Three gravitating masses, 3, 3 and 4

In the 3D continuum (ħ = 1), three particles with masses 3, 3 and 4 have
H = p₁²/6 + p₂²/6 + p₃²/8 − 9/r₁₂ − 12/r₁₃ − 12/r₂₃.
E is the bottom of the spectrum at zero total momentum, with no exchange symmetry imposed.

Final and intermediate bounds are rounded outwards (lower ones down, upper ones up), with their coefficients rounded in the safe direction. Gaps come from the printed bounds.

1. Pairs. If the momentum k is conjugate to a separation r, then ak² − g/r is a hydrogen atom, so at least −g²/(4a). A sum of such terms is at least the sum of their minima. If each particle splits its kinetic energy equally among its pairs, they get a = 1/6, 7/48, 7/48, and E ≥ −(81/(1/6) + 2·144/(7/48))/4 = −8613/14 ≥ −615.3.

2. Pairs at zero total momentum. Each of these momenta is conjugate to its pair's separation, and is squared using p₁ + p₂ + p₃ = 0:
k₁₂ = p₁/2 − p₂/2, k₁₂² = p₁²/2 + p₂²/2 − p₃²/4
k₁₃ = 0.6p₁ − 0.4p₃, k₁₃² = 0.6p₁² − 0.24p₂² + 0.4p₃²
k₂₃ = 0.6p₂ − 0.4p₃, k₂₃² = −0.24p₁² + 0.6p₂² + 0.4p₃²
The kinetic energy is at least 0.18k₁₂² + 0.212k₁₃² + 0.212k₂₃², term by term:
p₁²: (1/2)·0.18 + 0.6·0.212 − 0.24·0.212 ≤ 1/6
p₂²: (1/2)·0.18 − 0.24·0.212 + 0.6·0.212 ≤ 1/6
p₃²: −(1/4)·0.18 + 0.4·0.212 + 0.4·0.212 ≤ 1/8
So E ≥ −(81/0.18 + 2·144/0.212)/4 = −47925/106 ≥ −452.2.

3. Local energy. The positive ψ = exp(−27r₁₂/2 − 144r₁₃/7 − 144r₂₃/7) cancels every 1/r, and by Barta's inequality E is at least the least value of
Hψ/ψ = −243/4 − 864/7 − 864/7 − (648/7)·cos θ₁ − (648/7)·cos θ₂ − (5184/49)·cos θ₃,
where θᵢ is the triangle's angle at i. With unit vectors eᵢ along the opposite sides, taken round the triangle, Σ wᵢ cos θᵢ = w₁w₂w₃(Σ 1/wᵢ² − |Σ eᵢ/wᵢ|²)/2. Dropping the square leaves ((5184/49)·(648/7)/(648/7) + (5184/49)·(648/7)/(648/7) + (648/7)·(648/7)/(5184/49))/2 = 14337/98. So E ≥ −454.0.

4. A trial state. Any state's mean energy bounds E from above. Put r₁₂ = x + y, r₁₃ = x + z, r₂₃ = y + z, with volume r₁₂r₁₃r₂₃ dx dy dz. For the weight exp(−αx − βy − γz), let Π = αβγ. In units of 1/Π³, the overlap (the integral of 1) is 2(α + β + γ)(αβ + αγ + βγ) − 4Π, and the integral of 1/r₁₂ is 2α²β² + (α + β + γ)Π. By parts, ψ = e^(−F) has ⟨p²⟩ = ⟨∇²F⟩/2. Take ψ = exp(−r₁₂ − 3r₁₃/2 − 3r₂₃/2).
ψ² has (α, β, γ) = (5, 5, 6), Π = 150 and overlap 2·16·85 − 4·150 = 2120. 1/r₁₂ gives 2·25² + 2400 = 3650, 1/r₁₃ gives 2·30² + 2400 = 4200 and 1/r₂₃ gives 2·30² + 2400 = 4200.
Then p₁² gives 3650 + (3/2)·4200 = 9950, p₂² gives 3650 + (3/2)·4200 = 9950 and p₃² gives (3/2)·4200 + (3/2)·4200 = 12600. The kinetic energy is (1/6)·9950 + (1/6)·9950 + (1/8)·12600 = 14675/3 and the net attraction is 9·3650 + 12·4200 + 12·4200 = 133650.
Multiplying the exponents by λ gives ⟨H⟩ ≤ 2.3074λ² − 63.042λ. At λ ≈ 13.66, E ≤ −63.042²/(4·2.3074) ≤ −430.6.

Result: −452.2 ≤ E ≤ −430.6. Relative to the trial state's total binding, 430.6, the gaps are 42.9% (equal shares), 5.0% (tuned shares) and 5.4% (local energy). A large basis gives −430.8 (uncertified), 21.4 above the lower bound and 0.2 below the upper.

Since ⟨k²⟩ ≥ ⟨1/r⟩², step 2 also shows that the true ground state has Σ a(⟨1/r⟩ − g/(2a))² ≤ 452.2 − 430.6 = 21.6. Hence
⟨1/r₁₂⟩ lies within √(21.6/0.18) of 9/(2·0.18), so between 14.0 and 36.0; the trial state has 23.5.
⟨1/r₁₃⟩ lies within √(21.6/0.212) of 12/(2·0.212), so between 18.2 and 38.4; the trial state has 27.1.
⟨1/r₂₃⟩ lies within √(21.6/0.212) of 12/(2·0.212), so between 18.2 and 38.4; the trial state has 27.1.

Second case. Three particles with masses 3, 3 and 4 have
H = p₁²/6 + p₂²/6 + p₃²/8 − 1/r₁₂ − 1/r₁₃ − 1/r₂₃.

1. Pairs. If each particle splits its kinetic energy equally among its pairs, they get a = 1/6, 7/48, 7/48, and E ≥ −(1/(1/6) + 2/(7/48))/4 = −69/14 ≥ −4.929.

2. Pairs at zero total momentum.
k₁₂ = p₁/2 − p₂/2, k₁₂² = p₁²/2 + p₂²/2 − p₃²/4
k₁₃ = 0.56p₁ − 0.44p₃, k₁₃² = 0.56p₁² − 0.2464p₂² + 0.44p₃²
k₂₃ = 0.56p₂ − 0.44p₃, k₂₃² = −0.2464p₁² + 0.56p₂² + 0.44p₃²
The kinetic energy is at least 0.207k₁₂² + 0.2k₁₃² + 0.2k₂₃², term by term:
p₁²: (1/2)·0.207 + 0.56·0.2 − 0.2464·0.2 ≤ 1/6
p₂²: (1/2)·0.207 − 0.2464·0.2 + 0.56·0.2 ≤ 1/6
p₃²: −(1/4)·0.207 + 0.44·0.2 + 0.44·0.2 ≤ 1/8
So E ≥ −(1/0.207 + 2/0.2)/4 = −1535/414 ≥ −3.708.

3. Local energy. The positive ψ = exp(−3r₁₂/2 − 12r₁₃/7 − 12r₂₃/7) cancels every 1/r, and by Barta's inequality E is at least the least value of
Hψ/ψ = −3/4 − 6/7 − 6/7 − (6/7)·cos θ₁ − (6/7)·cos θ₂ − (36/49)·cos θ₃,
where θᵢ is the triangle's angle at i. Dropping the square leaves ((6/7)·(6/7)/(36/49) + (6/7)·(36/49)/(6/7) + (6/7)·(36/49)/(6/7))/2 = 121/98. So E ≥ −3.699.

4. A trial state. Take ψ = exp(−2r₁₂ − 5r₁₃/2 − 5r₂₃/2).
ψ² has (α, β, γ) = (9, 9, 10), Π = 810 and overlap 2·28·261 − 4·810 = 11376. 1/r₁₂ gives 2·81² + 22680 = 35802, 1/r₁₃ gives 2·90² + 22680 = 38880 and 1/r₂₃ gives 2·90² + 22680 = 38880.
Then p₁² gives 2·35802 + (5/2)·38880 = 168804, p₂² gives 2·35802 + (5/2)·38880 = 168804 and p₃² gives (5/2)·38880 + (5/2)·38880 = 194400. The kinetic energy is (1/6)·168804 + (1/6)·168804 + (1/8)·194400 = 80568 and the net attraction is 35802 + 38880 + 38880 = 113562.
Multiplying the exponents by λ gives ⟨H⟩ ≤ 7.0823λ² − 9.9825λ. At λ ≈ 0.7047, E ≤ −9.9825²/(4·7.0823) ≤ −3.517.

Result: −3.699 ≤ E ≤ −3.517. Relative to the trial state's total binding, 3.517, the gaps are 40.1% (equal shares), 5.4% (tuned shares) and 5.2% (local energy). A large basis gives −3.520 (uncertified).

In the trial state at λ = 0.7047, ⟨p₁²⟩ ≈ 7.3689, ⟨p₂²⟩ ≈ 7.3689 and ⟨p₃²⟩ ≈ 8.4862. The pair terms of step 2 then average:
12: 0.207·5.2474 − 2.2178 ≈ −1.132, against the minimum −1.208
13: 0.2·6.0448 − 2.4085 ≈ −1.200, against the minimum −1.250
23: 0.2·6.0448 − 2.4085 ≈ −1.200, against the minimum −1.250